A lower bound worked in full for the 1,3-butadiene radical anion (H₂CCHCHCH₂⁻) with C1–C2 at 1.7 Å, (3e, 3o)

The model geometry is planar C2h, with these bond lengths in Å: C1–C2, C3–C4 1.39; C2–C3 1.39; C1–H1, C4–H6 1.08; C1–H2, C4–H5 1.08; C2–H3, C3–H4 1.09. Angles: C3–C2–C1 127°, H3–C2–C1 117°, H1–C1–C2 122°, H2–C1–C2 122°. Dihedrals: C4–C3–C2–C1 180°, C3–C2–C1–H1 180°. From there C1–C2 is set to 1.7 Å, the pieces moving rigidly. H is the Coulomb Hamiltonian of 3 electrons in the 3 natural orbitals of a ²A″ CASSCF/6-31G solution, with 14 inner orbitals (12 a′, 2 a″) kept full.

Orbitals (Cs labels; main atomic weights):
1 (a′): σ(C1–C2); C1 2p 37%, C2 2p 36%
2 (a″): π*(C1–C2); C1 2p 80%, C2 2p 9%
3 (a′): σ*(C1–C2); C2 2p 34%, C1 2p 28%, C1 2s 18%

With E_pq = Σ_σ a†_pσ a_qσ, and leaving out the constant energy of the nuclei and inner orbitals, H = Σ h_pq E_pq + ½ Σ (pq|rs)(E_pq E_rs − δ_qr E_ps). The integrals below, rounded to whole millihartrees (mEh), define this finite model, whose lower bounds say nothing about the continuum. Those not related to them by permutation symmetry are zero.
h₁₁ = −1353, h₂₂ = −875, h₃₃ = −719, h₁₃ = −91
(11|11) = 600, (22|22) = 442, (33|33) = 628, (11|22) = 410, (11|33) = 593, (22|33) = 423
(12|12) = 22, (13|13) = 159, (23|23) = 27
(11|13) = 17, (12|23) = 21, (13|22) = 83, (13|33) = 4

Enclose its lowest doublet energy E by a trial state and a certificate short enough to check.

Energy bounds are rounded outwards (lower ones down, upper ones up), and floors on eigenvalues and the certificate's constant are rounded down. Gaps come from the printed energies.

The determinant Φ with occupations |210⟩ has E₀ = 2h₁₁ + h₂₂ + (11|11) + 2(11|22) − (12|12) = −2183. These orthogonal functions have its spin:
E₃₁²Φ/2, with coupling to Φ (13|13) = 159, lies −2h₁₁ + 2h₃₃ − (11|11) + (33|33) − 2(11|22) + 2(22|33) + (12|12) − (23|23) = 1317 above it
E₃₂E₂₁Φ, with squared norm 2 and coupling to Φ h₁₃ + (11|13) + (12|23) + (13|22) = 30
On Φ and these, H − E₀ has the lower triangle [0; 159, 1317; 30, −46, 1197]. The coefficients 1, −0.12, −0.03 give E ≤ −2183 − 20.2491/1.0162 ≤ −2202.92. Full CI, which is numerically exact, gives E ≤ −2203.415, so the correlation energy E₀ − E is 20.415 mEh.

On 3 electrons, H is a sum over pairs of K = (h + h′)/2 + v, where h and h′ act on the pair's two electrons and v is their repulsion. A doublet has on average 1.5 singlet and 1.5 triplet pairs. Each costs at least K's lowest eigenvalue for its spin (the D condition). The normalized pair 11 has 2×(−1353)/2 + 600 = −753.0, and 12 has (−1353 − 875)/2 + 410 ± 22. Here are K's blocks, as rounded lower triangles, each with a floor on its eigenvalues that was proved by exact elimination.
Singlet 11, 13, 22, 33: [−753.0; −40.3, −284.0; 22.0, 29.7, −433.0; 159.0, −58.7, 27.0, −91.0] ≥ −791.5
Singlet 12, 23: [−682.0; 58.5, −347.0] ≥ −692.0
Triplet 12, 23: [−726.0; −16.5, −401.0] ≥ −726.9
Triplet 13: −602.0
So E ≥ −1.5×791.5 − 1.5×726.9 = −2277.6, a gap of 363% of the correlation energy.

Holes give the Q condition. The full shell has the Fock elements F₁₁ = −1353 + 600 + 2×410 − 22 + 2×593 − 159 = 1072, F₂₂ = −875 + 442 + 2×410 − 22 + 2×423 − 27 = 1184, F₃₃ = −719 + 628 + 2×593 − 159 + 2×423 − 27 = 1755 and F₁₃ = 75, and the energy tr(h + F) = 1064. Its 3 holes have −F for h and the same repulsion, and form 1.5 singlet and 1.5 triplet pairs.
Singlet 11, 13, 22, 33: [−472.0; −29.0, −661.5; 22.0, 29.7, −742.0; 159.0, −47.4, 27.0, −1127.0] ≥ −1168.1
Singlet 12, 23: [−696.0; 66.5, −1019.5] ≥ −1032.7
Triplet 12, 23: [−740.0; −24.5, −1073.5] ≥ −1075.3
Triplet 13: −979.5
So E ≥ 1064 − 1.5×1168.1 − 1.5×1075.3 = −2301.1, a gap of 478%.

Subtracting squares first does better. Let γ_pq = ⟨E_pq⟩ and Γ_pq,rs = Σ_στ ⟨a†_pσ a†_qτ a_sτ a_rσ⟩ = Γ_qp,sr = Γ_rs,pq in a real state, so that ⟨H⟩ = Σ h_pq γ_pq + ½ Σ (pr|qs) Γ_pq,rs. ‖B‖² is ⟨B†B⟩ summed over any spin components, P†_pq = a†_p↑a†_q↓ + a†_q↑a†_p↓ (one term if p = q), and σ_pq = a†_p σ a_q with Pauli's matrices.
s₁ = ‖P†₁₃ − 0.21P†₁₁ − 0.03P†₃₃‖² = 2.045 − 1.0441γ₁₁ − 1.0009γ₃₃ + 0.48γ₁₃ + 0.02205Γ₁₁,₁₁ + Γ₁₃,₁₃ + Γ₁₃,₃₁ + 0.00045Γ₃₃,₃₃ − 0.42Γ₁₁,₁₃ + 0.0063Γ₁₁,₃₃ − 0.06Γ₁₃,₃₃
s₂ = ‖σ₁₃ − 0.12σ₃₁ − 0.05σ₂₂‖² = 0.0432γ₁₁ + 0.0075γ₂₂ + 3γ₃₃ − 2.0288Γ₁₃,₁₃ − 1.0144Γ₁₃,₃₁ − 0.0075Γ₂₂,₂₂ + 0.72Γ₁₁,₃₃ + 0.176Γ₁₂,₂₃ + 0.088Γ₁₂,₃₂
s₃ = ‖P†₂₂ + 0.3P†₁₁‖² = 1.09 − 0.09γ₁₁ − γ₂₂ + 0.045Γ₁₁,₁₁ + 0.5Γ₂₂,₂₂ + 0.3Γ₁₁,₂₂

In ⟨H⟩ − 220.1s₁ − 211.2s₂ − 56.3s₃, these coefficients change:
constant: −2.045×220.1 − 1.09×56.3 ≥ −511.48
γ₁₁: −1353 + 1.0441×220.1 − 0.0432×211.2 + 0.09×56.3 ≈ −1127.25
γ₂₂: −875 − 0.0075×211.2 + 56.3 ≈ −820.28
γ₃₃: −719 + 1.0009×220.1 − 3×211.2 ≈ −1132.3
γ₁₃: −182 − 0.48×220.1 ≈ −287.65
Γ₁₁,₁₁: 300 − 0.02205×220.1 − 0.045×56.3 ≈ 292.61
Γ₁₃,₁₃: 593 − 220.1 + 2.0288×211.2 ≈ 801.38
Γ₁₃,₃₁: 159 − 220.1 + 1.0144×211.2 ≈ 153.14
Γ₂₂,₂₂: 221 + 0.0075×211.2 − 0.5×56.3 ≈ 194.43
Γ₃₃,₃₃: 314 − 0.00045×220.1 ≈ 313.9
Γ₁₁,₁₃: 34 + 0.42×220.1 ≈ 126.44
Γ₁₁,₂₂: 22 − 0.3×56.3 = 5.11
Γ₁₁,₃₃: 159 − 0.0063×220.1 − 0.72×211.2 ≈ 5.55
Γ₁₂,₂₃: 42 − 0.176×211.2 ≈ 4.83
Γ₁₂,₃₂: 166 − 0.088×211.2 ≈ 147.41
Γ₁₃,₃₃: 8 + 0.06×220.1 ≈ 21.21
Sharing each, unrounded, among its equal moments gives new integrals, and a new K.
Singlet 11, 13, 22, 33: [−542.02; −12.29, −175.25; 5.11, 29.70, −431.42; 5.55, −86.70, 27.00, −504.50] ≥ −542.86
Singlet 12, 23: [−541.77; 4.21, −526.29] ≥ −542.85
Triplet 12, 23: [−585.77; 0.62, −580.29] ≥ −585.84
Triplet 13: at least −481.54
So E ≥ −511.48 − 1.5×542.86 − 1.5×585.84 = −2204.53, a gap of 5.5%, and with the short trial state −2204.53 ≤ E ≤ −2202.92.

What each square buys, with the weights optimized afresh each time:
square | E ≥ with those up to it | E ≥ with all but it
s₁ | −2222.9 | −2261.1
s₂ | −2209.9 | −2222.8
s₃ | −2204.5 | −2209.9

A semidefinite program over all squares of aa, a†a† and a†a (DQG) certifies −2203.849 (a gap of 2.1%, in 0.05 s). Adding T1 and T2′, the sums of two squares of cubic operators whose three-electron terms cancel, gives −2203.416 (exact but for rounding).